Certified correlations of a spin-½ Heisenberg branched chain with four sites and two pendant spins per cell

Each cell n ∈ ℤ has spins aₙ, bₙ, cₙ and dₙ of length ½ (ħ = 1), and

H = Σₙ [aₙ·bₙ + 0.5 bₙ·cₙ + bₙ·bₙ₊₁ + cₙ·dₙ].

Bound the mean of O = bₙ·cₙ, averaged over n, in every ground state, and then other correlations.

Bounds, including those on probabilities, are rounded outwards (lower ones down, upper ones up). Widths and probabilities come from the printed bounds.

The spectrum of O runs from −0.75 to 0.25. A matrix-product state of bond dimension χ = 48 has energy at most U = −1.6333 per cell. A ground state of H is a trial state for H + tΣₙO, so if that operator's energy is at least L(t), then t⟨O⟩ ≥ L(t) − U.

For t = 1, that operator is the sum of the translates of

K = a₁·b₁ + 1.5 b₁·c₁ + b₁·b₂ + c₁·d₁.

The cluster also holds a₂, which this operator leaves free but the sectors count. The sectors of K begin at −1.9972 for total spin 0, −1.9972 for 1, −1.375 for 2 and 1.125 for 3. The lowest is a root of 512λ³ + 1088λ² + 24λ − 213. So ⟨O⟩ ≥ (−1.998 + 1.6333)/1 ≥ −0.365.

For t = −1, take

K = a₂·b₂ − 0.5 b₁·c₁ + b₁·b₂ + c₁·d₁.

The sectors of K begin at −1.7772 for total spin ½, −0.848 for 3/2 and 0.625 for 5/2. So ⟨O⟩ ≤ (−1.778 + 1.6333)/(−1) ≤ 0.145.

Averaged over translations, any state's density matrix on the consecutive sites a₁, b₁, c₁, d₁, a₂, b₂, c₂, d₂, a₃, b₃, c₃ (written a₁…c₃) has equal marginals on its first and last seven spins. Minimizing the energy over all such matrices, at round values of t picked with hindsight from the optimization below, gives:

t | L(t) | ⟨O⟩
−1 | −1.653 | ≤ 0.020
−0.5 | −1.634 | ≤ 0.002
−0.2 | −1.6418 | ≤ 0.043
0.2 | −1.6809 | ≥ −0.238
0.5 | −1.735 | ≥ −0.204
1 | −1.876 | ≥ −0.243

With t optimized for each side, and shown rounded, the interval closes as follows. Each row rests on separate certificates, which are not printed. Widths are fractions of the operator's spectral range.

best cluster tried of each length, by L(0) | L(0) | best t (lower, upper) | ⟨O⟩ | width | time
b₁…b₂ | −1.790 | 0.9265, −1.33 | −0.530 to 0.138 | 67% | 0.3 s
a₁…b₂ | −1.775 | 1.07, −1.5 | −0.364 to 0.125 | 49% | 0.07 s
a₁…c₂ | −1.771 | 1.06, −1.61 | −0.330 to 0.118 | 45% | 0.09 s
a₁…d₂ | −1.771 | 1.07, −1.61 | −0.329 to 0.118 | 45% | 0.2 s
b₁…b₃ | −1.660 | 0.454, −0.5055 | −0.220 to 0.001 | 22% | 0.3 s
a₁…b₃ | −1.658 | 0.44, −0.5058 | −0.204 to 0.001 | 21% | 0.8 s
a₁…c₃ | −1.657 | 0.4387, −0.5059 | −0.202 to 0.001 | 20% | 3 s

Without any U, a₁…c₃ allows −0.75 to 0.25; with U = −0.87499 (χ = 1), −0.683 to 0.25; with U = −1.512 (χ = 2), −0.364 to 0.126; with U = −1.584 (χ = 4), −0.285 to 0.069.

The same method bounds other means. The last two columns, from the density matrix that gives L(0) and from the trial state, are uncertified.

operator | spectral range | proved on a₁…c₃ | width | at L(0) | trial state
aₙ·bₙ | 1 | −0.688 to −0.474 | 21% | −0.595 | −0.629
bₙ·cₙ | 1 | −0.202 to 0.001 | 20% | −0.097 | −0.100
bₙ·bₙ₊₁ | 1 | −0.375 to −0.159 | 22% | −0.276 | −0.218
cₙ·dₙ | 1 | −0.75 to −0.694 | 5.6% | −0.737 | −0.737
dₙ·aₙ₊₁ | 1 | −0.055 to 0.126 | 18% | 0.043 | 0.035
aₙ·cₙ | 1 | −0.017 to 0.166 | 18% | 0.085 | 0.088
bₙ·dₙ | 1 | −0.001 to 0.158 | 16% | 0.086 | 0.089
cₙ·aₙ₊₁ | 1 | −0.150 to 0.053 | 20% | −0.043 | −0.036
dₙ·bₙ₊₁ | 1 | −0.139 to 0.046 | 19% | −0.043 | −0.035

These averages over n have consequences. The spins aₙ and bₙ are entangled for at least some n, as −0.474 < −0.25, the limit for separable states, and form a singlet with mean probability 72.4 to 93.8%. The spins cₙ and dₙ are entangled for at least some n, as −0.694 < −0.25, and form a singlet with mean probability 94.4 to 100.0%. The signs of ⟨bₙ·cₙ⟩, ⟨dₙ·aₙ₊₁⟩, ⟨aₙ·cₙ⟩, ⟨bₙ·dₙ⟩, ⟨cₙ·aₙ₊₁⟩ and ⟨dₙ·bₙ₊₁⟩ stay open.